Testing whether energies add for a linear rotor in an axial field

(a) A linear rotor has H = L² + V with V = cos²θ − 10 cos⁴θ, in units of its rotational constant. E₀ is its lowest energy. The ground state has no node, so work among functions of θ alone. Here ∇²ψ = ψ″ + ψ′ cot θ, with weight sin θ. With c = cos θ ∈ [−1, 1], V = c² − 10c⁴. Let e₁ and e₂ be the corresponding energies with V replaced by V₁ = c² and by V₂ = −10c⁴. Prove or refute the claim E₀ ≥ e₁ + e₂.
(b) As in (a), with V = 10 cos²θ − 10 cos⁴θ (which becomes 10c² − 10c⁴), V₁ = −10c⁴ and V₂ = 10c².

Bounds are rounded outwards (lower ones down, upper ones up). Percentages and bounds on e₁ + e₂ come from the rounded numbers as printed.

(a) Adding the two Hamiltonians counts the kinetic energy twice, so the claim is not automatic. For real W(θ), integrating ‖ψ′ + Wψ‖² by parts gives H = A†A + U, with A = d/dθ + W and U = V + div W − W², where div W = W′ + W cot θ. As A†A ≥ 0, H ≥ inf U, and a number lies under U if the difference can be written with no negative term.

For V₁. Take ψ = 1 − c²/6, so that ψ′ = (c/3) sin θ. Averaging over the normalized measure, ⟨cⁿ⁺²⟩/⟨cⁿ⟩ = (n + 1)/(n + 3) and odd moments vanish, so ⟨c²⟩ = 1/3, ⟨c⁴⟩ = 1/5 and ⟨c⁶⟩ = 1/7. Then
  norm = ⟨c⁴/36 − c²/3 + 1⟩ = 1/180 − 1/9 + 1 = 161/180
  kinetic = ⟨−c⁴/9 + c²/9⟩ = −1/45 + 1/27 = 2/135
  potential = ⟨c⁶/36 − c⁴/3 + c²⟩ = 1/252 − 1/15 + 1/3 = 341/1260
and e₁ ≤ (2/135 + 341/1260)/(161/180) = 1079/3381 < 0.32.

For V₂. Take ψ = 1 + c² + 4c⁴, so that ψ′ = (−16c³ − 2c) sin θ. Averaging over the normalized measure, ⟨cⁿ⁺²⟩/⟨cⁿ⟩ = (n + 1)/(n + 3) and odd moments vanish, so ⟨c²⟩ = 1/3, ⟨c⁴⟩ = 1/5, ⟨c⁶⟩ = 1/7, ⟨c⁸⟩ = 1/9, ⟨c¹⁰⟩ = 1/11 and ⟨c¹²⟩ = 1/13. Then
  norm = ⟨16c⁸ + 8c⁶ + 9c⁴ + 2c² + 1⟩ = 16/9 + 8/7 + 9/5 + 2/3 + 1 = 2012/315
  kinetic = ⟨−256c⁸ + 192c⁶ + 60c⁴ + 4c²⟩ = −256/9 + 192/7 + 12 + 4/3 = 776/63
  potential = ⟨−160c¹² − 80c¹⁰ − 90c⁸ − 20c⁶ − 10c⁴⟩ = −160/13 − 80/11 − 10 − 20/7 − 2 = −34472/1001
and e₂ ≤ (776/63 − 34472/1001)/(2012/315) < −3.46.

For V. With W = ac sin θ, U = (a² − 10)c⁴ + (−a² + 3a + 1)c² − a, and inf U is largest near a = 3.00. For W = 3c sin θ,
  div W = 9c² − 3 and W² = 9c² − 9c⁴
  U = −c⁴ + c² − 3
  U + 3 = c² − c⁴ = c²(1 − c²) ≥ 0
so E₀ ≥ −3.

So e₁ + e₂ ≤ −3.14 < −3.00 ≤ E₀, and the claim is true here. Numerically (uncertified) e₁ ≈ 0.319, e₂ ≈ −3.494 and E₀ ≈ −2.854, so the sum is off by 5.2% of the zero-point energy (6.15).

(b) For V₁. Take ψ = 1 + 4c², so that ψ′ = −8c sin θ. Averaging over the normalized measure, ⟨cⁿ⁺²⟩/⟨cⁿ⟩ = (n + 1)/(n + 3) and odd moments vanish, so ⟨c²⟩ = 1/3, ⟨c⁴⟩ = 1/5, ⟨c⁶⟩ = 1/7 and ⟨c⁸⟩ = 1/9. Then
  norm = ⟨16c⁴ + 8c² + 1⟩ = 16/5 + 8/3 + 1 = 103/15
  kinetic = ⟨−64c⁴ + 64c²⟩ = −64/5 + 64/3 = 128/15
  potential = ⟨−160c⁸ − 80c⁶ − 10c⁴⟩ = −160/9 − 80/7 − 2 = −1966/63
and e₁ ≤ (128/15 − 1966/63)/(103/15) = −7142/2163 < −3.30.

For V₂. Take ψ = 1 − 3c²/4, so that ψ′ = (3c/2) sin θ. Averaging over the normalized measure, ⟨cⁿ⁺²⟩/⟨cⁿ⟩ = (n + 1)/(n + 3) and odd moments vanish, so ⟨c²⟩ = 1/3, ⟨c⁴⟩ = 1/5 and ⟨c⁶⟩ = 1/7. Then
  norm = ⟨9c⁴/16 − 3c²/2 + 1⟩ = 9/80 − 1/2 + 1 = 49/80
  kinetic = ⟨−9c⁴/4 + 9c²/4⟩ = −9/20 + 3/4 = 3/10
  potential = ⟨45c⁶/8 − 15c⁴ + 10c²⟩ = 45/56 − 3 + 10/3 = 191/168
and e₂ ≤ (3/10 + 191/168)/(49/80) = 2414/1029 < 2.35.

For V. With W = (bc³ + ac) sin θ, U = b²c⁸ + (2ab − b²)c⁶ + (a² − 2ab + 5b − 10)c⁴ + (−a² + 3a − 3b + 10)c² − a, and inf U is largest near a = −1.30 and b = 1.91. For W = (2c³ − 4c/3) sin θ,
  div W = 10c⁴ − 10c² + 4/3 and W² = −4c⁸ + 28c⁶/3 − 64c⁴/9 + 16c²/9
  U = 4c⁸ − 28c⁶/3 + 64c⁴/9 − 16c²/9 + 4/3
  U − 7/6 = 4c⁸ − 28c⁶/3 + 64c⁴/9 − 16c²/9 + 1/6 = 4(c⁴ − 7c²/6 + 1/5)² + c⁴/15 + 4c²/45 + 1/150 ≥ 0
so E₀ ≥ 7/6 > 1.16.

So e₁ + e₂ ≤ −0.95 < 1.16 ≤ E₀, and the claim is true here. Numerically (uncertified) e₁ ≈ −3.494, e₂ ≈ 2.305 and E₀ ≈ 1.273, so the sum is off by 193% of the zero-point energy.